A Delsarte–Yudin test of the axes through an eigenspace embedding of the dual polar graph of U(6, 2) as a ground state of −ln r on ℝP²¹

N = 891 undirected axes in ℝ²² act as classical particles. Two at an angle θ have the distance r = sin θ. The energy E sums −ln r over all 396495 pairs, and E₀ is its minimum. The candidate is the axes through the vertices of the dual polar graph of U(6, 2), which is distance-regular with intersection array {42, 40, 32; 1, 5, 21}, projected on the eigenspace −21 of its adjacency matrix and normalized.

Bounds are rounded outwards (lower ones down, upper ones up). Unlike other decimals, differences from a bound (also as percentages) use its printed value, and shares of the slack are rounded so that they add up.

A vertex has 42, 336, 512 others at graph distances 1, 2, 3. The eigenvalue equation for the inner products t_i at distance i reads 42t₁ = −21, 1 + t₁ + 40t₂ = −21t₁, 5t₁ + 5t₂ + 32t₃ = −21t₂, so they are −1/2, 1/4, −1/8. Their squares sum to 81/2 over all vertices, which confirms the dimension 891/(81/2) = 22. For axes these inner products are squared.

With t = cos²θ, a pair has f(t) = −½ ln(1 − t). The zonal polynomials of ℝP²¹ are P₁ = (22t − 1)/21, P₂ = (208t² − 48t + 1)/161, P₃ = (1456t³ − 728t² + 78t − 1)/805, P₄ = (8704t⁴ − 7168t³ + 1680t² − 112t + 1)/3105, P₅ = (330752t⁵ − 391680t⁴ + 152320t³ − 22400t² + 1050t − 7)/70035, … Decimals are calculated from unrounded values, and then rounded.
t | partners n | f | P₁ | P₂ | P₃ | P₄ | P₅
1/64 | 512 | 0.007874178 | −1/32 | 11/5888 | 109/1884160 | −89/753664 | 6.4190×10⁻⁵
1/16 | 336 | 0.03226926 | 1/56 | −19/2576 | 71/41216 | −1/2944 | 181/4781056
1/4 | 42 | 0.143841 | 3/14 | 2/161 | −17/3220 | 0 | 19/46690
So E/N = ½ Σ n f = 10.45769. The candidate's structure factors S_k = 1 + Σ n P_k are S₁ = 0, S₂ = 0, S₃ = 5103/3680, S₄ = 1215/1472, S₅ = 1.0627, so it's a 2-design. Any configuration's S_k are sums of squares, and for h = Σ c_k P_k,
2E/N = 891c₀ − h(1) + Σ n (f − h) + Σ_(k≥1) c_k S_k.
A bound needs h ≤ f and c₁, c₂, … ≥ 0.

Interpolating f at its own 1/64, 1/64, 1/16, 1/16, 1/4, 1/4 gives Newton coefficients 0.007874178, 0.5079365, 0.2664941, 0.1879635, 0.178293, 0.183716, and h = 0.02437505 + 0.5453705 P₁ + 0.2900299 P₂ + 0.1927838 P₃ + 0.1145885 P₄ + 0.0389009 P₅. It proves E₀/N ≥ 10.2560, and misses the candidate by (c₃S₃ + c₄S₄ + c₅S₅)/2 ≈ 0.202.

In an ideal 2-design, the 890 partners would have Σt = 79/2, Σt² = 65/16. Radau quadrature puts them at 0 and the root of 632t − 65, that is at 0, 0.1028, with weights 505.94, 384.06. Let h touch f nearby. The divided differences of f at 0, 1/10, 1/10 are
order 0: 0, 0.05268026, 0.05268026
order 1: 0.5268026, 0.5555556
order 2: 0.2875298
Newton's products expand as
t = 1/22 + (21/22) P₁
t(t − 1/10) = 1/880 + (357/2860) P₁ + (161/208) P₂
So h = 0.02427231 + 0.538748 P₁ + 0.2225591 P₂. The slack f − h = t(t − 1/10)² f⁽³⁾(ξ)/6 is nonnegative, like every derivative of f. Hence E₀/N ≥ (891c₀ − h(1))/2 ≈ (891 × 0.02427231 − 0.7855794)/2, and
10.4205 ≤ E₀/N ≤ 10.4577.

These bounds differ by 0.0372, which is 9.5% of the 0.390 saved over random positions. Of the slack, 15.1% comes from t = 1/64, 8.1% from t = 1/16 and 76.8% from t = 1/4.

Lower degrees give 10.10 (degree 1, contacts at 0.044).